Six pairs in 12 levels of a triaxial oscillator, with a coupling of finite range in energy

A grain has 12 twofold levels at ε₁, …, ε₁₂ = 0, 0.5, 1.6, 4.7, 5.2, 5.8, 6.3, 6.8, 7.9, 10, 10.5, 11. With b_i† creating a pair in level i and n_i = b_i†b_i = 0 or 1, H = Σ 2ε_i n_i − Σ G_ij b_i†b_j, where G_ij = 0.6 for |i − j| ≤ 3 and 0 beyond. Bound the lowest energy E of 12 electrons that are all paired (924 states).

Bounds are rounded outwards (lower ones down, upper ones up). Gaps come from the printed numbers.

The best single filling of six levels gives E ≤ 35.6 − 3.6 = 32. Second-order perturbation theory lowers that by 0.6²/1 + 0.6²/2 + 0.6²/2.2 + 0.6²/3.2 + … (6 terms) ≈ 1.014, to 30.986, which the bounds below show to be over E. ⟨H⟩ is linear in the positive matrix P_ij = ⟨b_i†b_j⟩ of trace 6, and a single pair's energies are ≥ −1.17, 0.59, 2.70, 8.15, …, so E ≥ 6·(−1.17) = −7.02. Yang's cap of 6·7/12 = 7/2 on P's eigenvalues gives E ≥ (7/2)·(−1.17) + (5/2)·0.59 ≥ −2.62.

Projected BCS gives E ≤ 30.344 and diagonalization gives E ≤ 30.312, a gain of 1.688 on the single filling, and gaps are shares of that. Minimizing ⟨H⟩ under more and more conditions that every state obeys (⪰ 0 marks a Gram matrix) gives lower bounds:
(1) P ⪰ 0, ⟨n_i⟩ ≤ 1 and Σ⟨n_i⟩ = 6 (78 moments, 30 ms): E ≥ 16.017, gap 847%. This optimum has |P(1,2)| = 1.00, above √((1 − ⟨n₁⟩)(1 − ⟨n₂⟩)) = √((1 − 1.00)(1 − 1.00)), which (2) forbids.
(2) Holes, ⟨b_i b_j†⟩ ⪰ 0 (78 moments, 30 ms): E ≥ 29.048, gap 75%.
(3) Positive density matrices for all 66 sets of two levels (144 moments, 0.2 s): E ≥ 29.048, no gain to these digits.
(4) ⟨n_i n_j⟩ ⪰ 0 and Σ_j ⟨n_i n_j⟩ = 6⟨n_i⟩ (144 moments, 0.2 s): E ≥ 30.253, gap 3.5%. This optimum violates (5), with the eigenvalue −0.0078 at k = 5.
(5) The 24 matrices ⟨m b_i†b_j + (1 − m) b_j b_i†⟩ ⪰ 0, with m = n_k or 1 − n_k and i, j ≠ k (144 moments, 0.3 s): E ≥ 30.253, no gain to these digits.
(6) Both halves of (5) separately, with Σ_(k≠i,j) ⟨n_k b_i†b_j⟩ = 5 P_ij for i ≠ j (804 moments, 0.8 s): E ≥ 30.267, gap 2.7%.
At (5), dropping (2) gives 30.247, (3) gives 29.448 and (4) gives 30.098.

Some of the moments at some of these optima (uncertified), beside the trial states':
optimum | (1) | (2) | (4) | (6) | projected BCS | diagonalization
⟨n₁⟩ | 1.00 | 1.00 | 1.00 | 1.00 | 1.00 | 1.00
⟨n₃⟩ | 1.00 | 0.98 | 0.99 | 0.99 | 0.99 | 0.99
⟨n₄⟩ | 1.00 | 0.79 | 0.90 | 0.90 | 0.91 | 0.91
⟨n₅⟩ | 1.00 | 0.50 | 0.80 | 0.80 | 0.80 | 0.80
⟨n₆⟩ | 0.64 | 0.50 | 0.63 | 0.62 | 0.61 | 0.61
⟨n₇⟩ | 0.25 | 0.50 | 0.38 | 0.38 | 0.39 | 0.40
⟨n₈⟩ | 0.09 | 0.50 | 0.22 | 0.23 | 0.22 | 0.22
⟨n₉⟩ | 0.02 | 0.19 | 0.07 | 0.07 | 0.06 | 0.06
⟨n₁₀⟩ | 0.003 | 0.03 | 0.01 | 0.01 | 0.01 | 0.01
⟨n₁₂⟩ | 0.00 | 0.002 | 0.0006 | 0.0006 | 0.0005 | 0.0005
P(6,1) | 0.80 | 0.02 | 0.01 | 0.01 | 0.01 | 0.01
P(6,5) | 0.80 | 0.50 | 0.19 | 0.21 | 0.24 | 0.24
P(6,7) | 0.40 | 0.50 | 0.33 | 0.33 | 0.34 | 0.33
P(6,8) | 0.24 | 0.50 | 0.31 | 0.31 | 0.28 | 0.28
P(6,12) | 0.01 | 0.03 | 0.02 | 0.02 | 0.01 | 0.01
P's top eigenvalue | 6.00 | 2.53 | 1.60 | 1.62 | 1.60 | 1.59

In all, E is 30.267 to 30.312, with the lower bound from step (6), whose own certificate isn't printed. Other sectors are bounded by separate runs of step (6) and of the trial states. A single electron added to level 7 blocks it and brings ε = 6.3, for an energy of 37.751 to 37.756, while 6 pairs have 30.267 to 30.312 and 7 have 42.497 to 42.524. The first minus the mean of the other two, an odd–even difference, is 1.333 to 1.374, so an unpaired electron in this level costs energy.